Exact dimer ground states of a spin-½ chain with two dimers per cell

Each cell n ∈ ℤ has spins aₙ, bₙ, cₙ and dₙ of length ½ (ħ = 1), in that order. With Tₙ = aₙ + bₙ and Uₙ = cₙ + dₙ,

H = D + λV, D = Σₙ [0.5 Tₙ² + Uₙ²], V = Σₙ [dₙ·Tₙ₊₁ + aₙ·Uₙ − aₙ₊₁·Uₙ].

Singlets on these dimers have energy 0. Bracket the range −λ₋ ≤ λ ≤ λ₊ in which no state is lower.

Bounds are rounded outwards (lower ones down, upper ones up), but values after ≈ are rounded to the nearest. Percentages come from the printed bounds.

If C is a spin, or a sum of spins, outside a dimer of total spin T, and has length at most ℓ, then −r T²/2 ≤ C·T ≤ ℓ T²/2, with r = 1 for ℓ = ½ and ℓ + 1 otherwise, the triplet being the worst case. H ≥ 0 as long as each dimer's term in D pays for its terms in λV.

For λ > 0, the terms of V, grouped by dimer, obey dₙ₋₁·Tₙ ≥ −Tₙ²/2 and aₙ·Uₙ − aₙ₊₁·Uₙ ≥ −(1 + 1/2) Uₙ²/2, so λ₊ ≥ 1. H is also the sum of the translates of

(1/12) T₁² + (5/12) T₂² + U₁² + λ[d₁·T₂ + a₁·U₁ − a₂·U₁],

which on a₁…b₂ first turns negative at |λ| = 1.3456 for total spin 0, 1.3085 for 1 and 1.9987 for 2 (and no sooner for any other), so λ₊ ≥ 1.308.

Any state with ⟨λV⟩ < 0 wins once |λ| > ⟨D⟩/|⟨V⟩|. Trial states that gained little or nothing are left out. As a product state that repeats every cell, couple a₁ with c₁ to a singlet, so that ⟨a₁·c₁⟩ = −3/4; likewise d₁ with b₂. Per cell this has ⟨D⟩ = 9/4 and ⟨V⟩ = −3/2, so λ₊ ≤ 3/2. The best state of a finite run, with singlets elsewhere, gives λ₊ ≤ 1.4925 on c₁…b₃ (total spin 1), 1.4482 on a₁…b₃ (0) and 1.4214 on c₁…b₄ (0). Matrix-product states of bond dimension χ give λ₊ ≤ 2.0868/1.4825 ≤ 1.4077 (χ = 4), 1.8905/1.3951 ≤ 1.3551 (χ = 8) and 1.8137/1.3420 ≤ 1.3515 (χ = 16). The shares printed above for a₁…b₂ are rounded, so its optimized bound below is higher. Sharing each term among its copies in a cluster, equally or optimally, gives these lower bounds on λ₊:

best cluster tried of each length | equal shares | optimized | short of 1.3515 by | time
a₁…b₂ | 1.214 | 1.309 | 3.1% | 0.03 s
d₁…b₃ | 0.9999 | 1.312 | 2.9% | 0.04 s
c₁…b₃ | 1.046 | 1.319 | 2.4% | 0.05 s
d₁…d₃ | 0.9999 | 1.320 | 2.3% | 0.08 s
a₁…b₃ | 1.255 | 1.337 | 1.1% | 0.2 s
d₁…b₄ | 0.9999 | 1.339 | 0.92% | 0.6 s
c₁…b₄ | 1.173 | 1.3436 | 0.58% | 3 s

So 1.3436 ≤ λ₊ ≤ 1.3515. The lower bound comes from the row c₁…b₄, and the upper from the state with χ = 16, by separate certificates that are not printed.

For λ < 0, the terms of −V, grouped by dimer, obey −dₙ₋₁·Tₙ ≥ −(1/2) Tₙ²/2 and aₙ₊₁·Uₙ − aₙ·Uₙ ≥ −(1 + 1/2) Uₙ²/2, so λ₋ ≥ 4/3.

As a product state that repeats every cell, couple d₁ + a₂ (spin 1) with c₁ to total spin ½, pointing up, so that, for example, ⟨c₁·d₁⟩ = −1/2, ⟨dᶻ₁⟩ = 1/3 and ⟨cᶻ₁⟩ = −1/6; point b₁ up. Per cell this has ⟨D⟩ = 17/12 and ⟨V⟩ = 13/18, so λ₋ ≤ 51/26 ≈ 1.9615. Finite runs give λ₋ ≤ 1.7570 on a₁…b₂ (total spin 1), 1.7024 on c₁…b₃ (1), 1.6791 on a₁…b₃ (1) and 1.6718 on c₁…b₄ (1). Matrix-product states give λ₋ ≤ 0.95870/0.57455 ≤ 1.6687 (χ = 16). Clusters give these lower bounds on λ₋:

best cluster tried of each length | equal shares | optimized | short of 1.6687 by | time
a₁…b₂ | 1.298 | 1.616 | 3.2% | 0.02 s
d₁…b₃ | 1.574 | 1.616 | 3.2% | 0.03 s
c₁…b₃ | 1.387 | 1.629 | 2.4% | 0.05 s
a₁…a₃ | 1.222 | 1.630 | 2.3% | 0.07 s
a₁…b₃ | 1.417 | 1.642 | 1.6% | 0.2 s
d₁…b₄ | 1.610 | 1.642 | 1.6% | 0.6 s
c₁…b₄ | 1.502 | 1.648 | 1.2% | 3 s

So 1.648 ≤ λ₋ ≤ 1.6687. The lower bound comes from the row c₁…b₄, and the upper from the state with χ = 16, by separate certificates that are not printed.